The one-dimensional soft-Coulomb model of [Be–H]⁺

Four electrons on a continuous line repel by w(r) = 1/√(r² + 1), in atomic units. Fixed nuclei of charges 4 and 1 at x = −2.5 and 2.5 attract each with v(x) = −4/√((x + 2.5)² + 1) − 1/√((x − 2.5)² + 1). E is the lowest singlet. Nuclear repulsion is not included.

Bounds, including those on v and orbital energies, are rounded outwards (lower ones down, upper ones up). Gaps come from the printed numbers.

Cutting the line at ±13 with Neumann conditions can only lower E, and v ≥ −0.444 outside. With one, two, three or four electrons out there, their repulsion dropped and the rest bounded as below, the energy is at least −7.149 − 0.444 = −7.593, −6.016 − 2 × 0.444 = −6.904, −3.409 − 3 × 0.444 = −4.741 or −4 × 0.444 = −1.776. So a lower bound for |x| < 13 holds on the whole line, up to −7.593.

At the nuclei, v(−2.5) = −4 − 1/√26 = −4.196 and v(2.5) = −4/√26 − 1 = −1.784. Inside the cuts, orbitals 1 to 6 have energies of at least −3.409, −2.216, −1.639, −1.419, −1.101, −0.850. Dropping w gives E ≥ −2 × 3.409 − 2 × 2.216 = −11.250.

A preliminary trial state gives E ≤ −7.92. Bazley's inequality w ≥ P[P(w + c)⁻¹P]⁻¹P − c holds for any projection P and shift c > 0. If P keeps the orbital products with energy under the cutoff −7.92 + 6c, all others stay at or above −7.92, and a finite matrix gives the bound. Projected singly, the pairs in the orbitals (1,1,2,2), even or odd under exchange, would trade means for harmonic means:
pair | number | ⟨w⟩ | 1/⟨1/(w + 0.1)⟩ − 0.1
(1,1) even | 1 | 0.815 | 0.776
(1,2) odd | 3 | 0.653 − 0.088 ≈ 0.565 | 0.524
(1,2) even | 1 | 0.653 + 0.088 ≈ 0.741 | 0.680
(2,2) even | 1 | 0.616 | 0.521
First order is about −11.250 + 0.815 + 3 × 0.565 + 0.741 + 0.616 ≈ −7.383. The cutoff −7.32 keeps 157 singlets and gives −7.941. The best trial state's main configurations in the first eight orbitals have these uncertified weights.
orbitals | energy | in that matrix's lowest state | in the best trial state
(1,1,2,4) | −2 × 3.409 − 2.216 − 1.419 = −10.453 | 0.4537 | 0.4513
(1,1,2,3) | −2 × 3.409 − 2.216 − 1.639 = −10.673 | 0.3569 | 0.3551
(1,1,2,2) | −2 × 3.409 − 2 × 2.216 = −11.250 | 0.0773 | 0.0782
(1,1,2,5) | −2 × 3.409 − 2.216 − 1.101 = −10.135 | 0.0299 | 0.0284
(1,1,4,4) | −2 × 3.409 − 2 × 1.419 = −9.656 | 0.0153 | 0.0156
(1,1,3,4) | −2 × 3.409 − 1.639 − 1.419 = −9.876 | 0.0114 | 0.0123
(1,1,2,6) | −2 × 3.409 − 2.216 − 0.850 = −9.884 | 0.0108 | 0.0106
all others | – | 0.0447 | 0.0485

Rayleigh–Ritz with walls at ±13 gives upper bounds, and gaps are relative to w's effect, 3.33.
c | cutoff | Neumann states | lower | upper | gap | time
0.1 | −7.32 | 157 | −7.941 | −7.921 | 0.60% | 0.18 s
0.3 | −6.12 | 457 | −7.9302 | −7.9235 | 0.20% | 0.37 s
0.5 | −4.92 | 1165 | −7.9268 | −7.9240 | 0.084% | 1.2 s
So −7.9268 ≤ E ≤ −7.9240. Removing electrons in turn (the least spin is lowest, by Lieb–Mattis) leaves [Be–H]²⁺ in [−7.14714, −7.14636], costing 0.77686 to 0.78044, then [Be–H]³⁺ in [−6.01567, −6.01566], costing 1.13069 to 1.13148, then [Be–H]⁴⁺ in [−3.40885, −3.40884], costing 2.60681 to 2.60683.

Moving the two nuclei gives:
distance | nuclear repulsion | that plus E
4 | 4w(4) = 0.9701 | [−7.1736, −7.1675]
4.5 | 4w(4.5) = 0.8677 | [−7.1567, −7.1503]
5 | 4w(5) = 0.78446 | [−7.1424, −7.1395]
5.5 | 4w(5.5) = 0.7155 | [−7.1395, −7.1324]
6.5 | 4w(6.5) = 0.6082 | [−7.1344, −7.1269]